Quantum Max Cut on a graph with 7 vertices and 11 edges

On 7 qubits, hᵢⱼ = (1 − SWAPᵢⱼ)/2 projects on a singlet. Bound the top eigenvalue λ of Σ hᵢⱼ over the 11 edges 1–2, 1–6, 2–3, 2–4, 2–6, 3–4, 3–6, 4–5, 4–7, 5–6, 6–7.

Bounds are rounded outwards (lower ones down, upper ones up). Percentages come from the printed bounds, and the share of λ that the matching achieves is rounded down.

Any state's score bounds λ from below. A maximum cut, {1,2,3,5,7} | {4,6}, misses 1–2, 2–3, and scores 9/2 as a product state. Singlets on the matching 2–3, 4–7, 5–6 leave 1/4 on the other edges, and score 3 + 8/4 = 5.

From above, a star of d edges has Σh ≤ (d+1)/2, so the positive parts of 2⟨h⟩ − 1 form a fractional matching. Its dual, yᵢ + yⱼ ≥ 1 with y = 1 on {2,4,6} (0 elsewhere), gives λ ≤ (11 + 3)/2 = 7.

Squares of Hermitian operators are nonnegative, and expand by h² = h and {hᵢⱼ, hᵢₖ} = (hᵢⱼ + hᵢₖ − hⱼₖ)/2.
  (5 − 3(h₁₂ + h₂₃) − h₂₄ − 2h₂₆)² = 25 − 12(h₁₂ + h₂₃) − 5h₂₄ − 9h₂₆ − 4.5h₁₃ − 1.5(h₁₄ + h₃₄) − 3(h₁₆ + h₃₆) − h₄₆, weight 7
  (5 − (h₂₄ + h₃₄) − 3(h₄₅ + h₄₇))² = 25 − 5.5(h₂₄ + h₃₄) − 13.5(h₄₅ + h₄₇) − 0.5h₂₃ − 1.5(h₂₅ + h₂₇ + h₃₅ + h₃₇) − 4.5h₅₇, weight 9
  (7 − h₂₄ − 2h₃₄ − 4(h₄₅ + h₄₇))² = 49 − 8(h₂₄ + h₅₇) − 15h₃₄ − 26(h₄₅ + h₄₇) − h₂₃ − 2(h₂₅ + h₂₇) − 4(h₃₅ + h₃₇), weight 4
  (8 − h₁₆ − 3h₃₆ − 4(h₅₆ + h₆₇))² = 64 − 9.5h₁₆ − 25.5h₃₆ − 32(h₅₆ + h₆₇) − 1.5h₁₃ − 2(h₁₅ + h₁₇) − 6(h₃₅ + h₃₇) − 8h₅₇, weight 7
  (3 − 2(h₁₂ + h₁₆ + h₂₆))² = 9 − 6(h₁₂ + h₁₆ + h₂₆), weight 23
  (3 − 2(h₂₃ + h₂₄ + h₃₄))² = 9 − 6(h₂₃ + h₂₄ + h₃₄), weight 18
  (3 − 2(h₂₃ + h₂₆ + h₃₆))² = 9 − 6(h₂₃ + h₂₆ + h₃₆), weight 4
The weighted sum is ≥ 0, with constant 7×25 + 9×25 + 4×49 + 7×64 + 23×9 + 18×9 + 4×9 = 1449. Dropping non-edges, each coefficient of −h should reach 225:
  1–2: 7×12 + 23×6 = 222, short by 3
  1–6: 7×3 + 7×9.5 + 23×6 = 225.5
  2–3: 7×12 + 9×0.5 + 4×1 + 18×6 + 4×6 = 224.5, short by 0.5
  2–4: 7×5 + 9×5.5 + 4×8 + 18×6 = 224.5, short by 0.5
  2–6: 7×9 + 23×6 + 4×6 = 225
  3–4: 7×1.5 + 9×5.5 + 4×15 + 18×6 = 228
  3–6: 7×3 + 7×25.5 + 4×6 = 223.5, short by 1.5
  4–5, 4–7: 9×13.5 + 4×26 = 225.5
  5–6, 6–7: 7×32 = 224, short by 1 each
Since h ≤ 1, λ ≤ (1449 + 7.5)/225 < 6.4734.

Diagonalization certifies 6.11130 ≤ λ ≤ 6.11131. Measured from the lower end, the stars are 15% off and these squares 5.9%. At level k of a hierarchy, a semidefinite program finds the best sum of squares of degree-k polynomials in Paulis or swaps:
  Pauli level 1 (16 moments): λ ≤ 8.5933, 41% off
  swap level 1 (81 moments): λ ≤ 6.1336, 0.36% off
  Pauli level 2 (81 moments): λ ≤ 6.1126, 0.021% off
  swap level 2 (141 moments, 1 s): λ ≤ 6.11131, <0.001% off

Uncertified ⟨h⟩ at swap level 1 (in brackets, the top eigenstate), for one edge of each symmetry class: 0.89 (0.91) on 1–2, 0.36 (0.37) on 1–6, 0.50 (0.51) on 2–3, 0.32 (0.27) on 2–4, 0.22 (0.18) on 2–6, 0.52 (0.55) on 3–4, 0.62 (0.62) on 3–6, 0.70 (0.70) on 4–5, 0.65 (0.66) on 5–6.

Total spin 7/2 scores 0. For each lower total spin S, the top eigenvalue, and its bound from swap level 1 with ⟨hS²⟩ = S(S+1)⟨h⟩ imposed:
  S = 5/2, irrep [6,1], dimension 7 − 1 = 6: x/2 ≈ 3.281, where x² − 9x + 16 = 0; bound 3.281
  S = 3/2, irrep [5,2], dimension 21 − 7 = 14: 5.516; bound 5.517
  S = 1/2, irrep [4,3], dimension 35 − 21 = 14: 6.111; bound 6.115
Only S = 1/2 has a bound reaching λ.

By the printed squares alone, the matching achieves 5/6.4734 ≥ 77.2% of λ.